Electrons at fillings 1/5, 3/8 and 4/7 of a Landau level that is 75% n = 1 and 25% n = 0, with softened Coulomb repulsion

Spin-polarized electrons on the infinite plane are confined to a Landau level that is 75% n = 1 and 25% n = 0, with ν particles per flux quantum. Lengths are in magnetic lengths ℓ, and energies in e²/ℓ. The Coulomb law is softened over a length 1. The pair potential is v(r) = 1/√(r² + 1), with transform v̂(k) = 2π exp(−k)/k. The level's form factor is F = 1 − (3/8)x, with x = k². We bound ε, the least interaction energy per particle less the uniform mean field, in this projected model.

Bounds are rounded outwards: lower ones and their terms down, and upper ones (the trial states' energies) up. Gaps and percentages come from the printed numbers.

The guiding centres Rⱼ have a structure factor s = ⟨|Σⱼ exp(ik·Rⱼ)|²⟩/N ≥ 0, averaged over angles and without the mean density's peak. Write x = k² and [f] = ∫s f exp(−x/2) dx. A particle has on average aₘ = 2ν − 2(−1)ᵐ + [Lₘ] ≥ 0 partners of relative angular momentum m, with Laguerre's Lₘ(x). The statistics make aₘ = 0 for even m. Pairs of holes can't be negative in number either, so aₘ ≥ 8 − 4/ν for odd m. With U = (1 − (3/8)x)² v̂/(4π), ε = ε₀ + [U]/2, where ε₀ = −½∫U exp(−x/2) dx = −0.25023, rounded down. Since s ≥ 0, any W ≤ U has [W] ≤ [U]. A certificate is a W whose moment the constraints bound from below. Interval arithmetic proves each inequality for all x > 0.

Those are the pair constraints. For three-fermion operators O, ⟨O†O + OO†⟩ ≥ 0 gives matrix conditions on the same unknowns. T2 is for a pair with odd m and a hole with angular momentum j about it, up to some m + j. Its diagonal is aₘ/4 + [ψ] ≥ 1, where ψ = 2(i!/(i + l)!) xˡ Lᵢ⁽ˡ⁾(x)² exp(−x/2), i = min(m, j) and l = |m − j|. T1 is for three particles, up to some total angular momentum, and starts with 3a₁ + a₃ ≥ 16 − 16/(3ν).

ν = 1/5.
W = 0.0896L₀ + 0.0532L₁ + 0.032L₂ + 0.0155L₃ + 0.0059L₄ + 0.0018L₅ = 0.198 − 0.1963x + 0.1319x²/2 − 0.0571x³/6 + 0.0149x⁴/24 − 0.0018x⁵/120 ≤ U

x | 0.5 | 1 | 1.5 | 2 | 4 | 5.7 | 10 | 13.8
U | 0.2302 | 0.0719 | 0.0230 | 0.0054 | 0.0085 | 0.0249 | 0.0506 | 0.0571
W | 0.1152 | 0.0587 | 0.0228 | 0.0025 | 0.0025 | 0.0245 | 0.0217 | 0.0467

So [W] = 0.114 − 0.396ν + 0.0532a₁ + 0.0155a₃ + 0.0018a₅, and ε ≥ −0.25023 + 0.01740 = −0.23283.

ν = 3/8.
W = 0.0021L₀ + 0.0017L₂ − 0.0007L₄ = 0.0031 − 0.0006x − 0.0025x²/2 + 0.0028x³/6 − 0.0007x⁴/24 ≤ U

x | 0.5 | 1 | 2 | 2.7 | 4 | 9.3 | 15
U | 0.2302 | 0.0719 | 0.0054 | 9×10⁻⁶ | 0.0085 | 0.0481 | 0.0574
W | 0.0025 | 0.0017 | 0.0002 | 3×10⁻⁶ | 0.0031 | 0.0466 | −0.1887

So [W] = 0.0062 − 0.0062ν, and ε ≥ −0.25023 + 0.00193 = −0.24830.

ν = 4/7.
W = 0.02L₀ + 0.0096L₁ + 0.0073L₂ + 0.0032L₃ = 0.0401 − 0.0338x + 0.0169x²/2 − 0.0032x³/6 ≤ U

x | 0.5 | 1 | 2 | 2.7 | 4 | 6.7 | 10 | 15
U | 0.2302 | 0.0719 | 0.0054 | 9×10⁻⁶ | 0.0085 | 0.0332 | 0.0506 | 0.0574
W | 0.0252 | 0.0142 | 0.0020 | −0.0001 | 0.0060 | 0.0326 | 0.0138 | −0.3657

So [W] ≥ 0.00450 + 0.0032(3a₁ + a₃ − 20/3), and ε ≥ −0.25023 + 0.00225 = −0.24798.

Upper bounds come from Hartree–Fock states. Uniform occupation gives νε₀, and each density wave adds its direct energy less its exchange.

State | ν = 1/5 | ν = 3/8 | ν = 4/7
uniform occupation | −0.0500 | −0.0938 | −0.1429
stripes | −0.1890 (period 5.5) | −0.2135 (period 4.9) | −0.2258 (period 4.8)
triangular Wigner crystal | −0.2171 | −0.2253 | −0.2318 (of holes)
triangular crystal of 2-particle bubbles | −0.1761 | −0.2199 | −0.2306 (of holes)
triangular crystal of 3-particle bubbles | – | −0.2032 | −0.2227 (of holes)

Optimized lower bounds follow, first from the pair constraints up to a given m, and last with one group of them left out.

Constraints | ν = 1/5 | ν = 3/8 | ν = 4/7 | Time
s ≥ 0 alone | −0.2503 | −0.2503 | −0.2503 | –
m ≤ 1 | −0.2501 | −0.2503 | −0.2503 | 0.03 s
m ≤ 3 | −0.2382 | −0.2488 | −0.2493 | 0.04 s
m ≤ 5 | −0.2327 | −0.2483 | −0.2489 | 0.04 s
m ≤ 7 | −0.2316 | −0.2483 | −0.2489 | 0.08 s
m ≤ 11 | −0.2316 | −0.2478 | −0.2486 | 0.09 s
m ≤ 15 | −0.2315 | −0.2478 | −0.2486 | 0.1 s
m ≤ 19 | −0.2313 | −0.2477 | −0.2486 | 0.2 s
pairs and T1 to 15 | −0.2313 | −0.2469 | −0.2471 | 0.2 s
pairs and T2 to 4 | −0.2313 | −0.2477 | −0.2486 | 0.2 s
pairs and T2 to 10 | −0.2310 | −0.2437 | −0.2458 | 0.5 s
pairs and T1 to 15 and T2 to 16 | −0.2299 | −0.2423 | −0.2448 | 1.3 s
m ≤ 19 without the statistics' zeros | −0.2314 | −0.2486 | −0.2493 | –
m ≤ 19 without aₘ ≥ 0 | −0.2472 | −0.2479 | −0.2486 | –
m ≤ 19 without hole pairs | – | – | −0.2486 | –

With gaps relative to the best trial state's gain over uniform occupation:
At ν = 1/5, −0.2299 ≤ ε ≤ −0.2171 (7.7%); T1 and T2 close 9.9% of the gap that pairs leave.
At ν = 3/8, −0.2423 ≤ ε ≤ −0.2253 (13%); T1 and T2 close 24% of the gap that pairs leave.
At ν = 4/7, −0.2448 ≤ ε ≤ −0.2318 (15%); T1 and T2 close 23% of the gap that pairs leave.

The first amplitudes at the relaxations' optima are uncertified, and 0 means under 0.0005.

m | 1 | 3 | 5 | 7
pseudopotential Vₘ | 0.371 | 0.275 | 0.219 | 0.187
ν = 1/5: aₘ with pair constraints | 0 | 0 | 0 | 0.83
with T1 and T2 | 0 | 0 | 0.35 | 1.10
in the best trial state | 0.01 | 0.17 | 0.71 | 1.38
ν = 3/8: aₘ with pair constraints | 0 | 1.37 | 4.63 | 0.57
with T1 and T2 | 0.08 | 2.18 | 2.13 | 1.03
in the best trial state | 0.46 | 1.80 | 2.13 | 1.34
ν = 4/7: aₘ with pair constraints | 1.28 | 2.09 | 4.55 | 1.76
with T1 and T2 | 1.31 | 2.76 | 2.71 | 1.97
in the best trial state | 1.56 | 2.66 | 2.56 | 1.95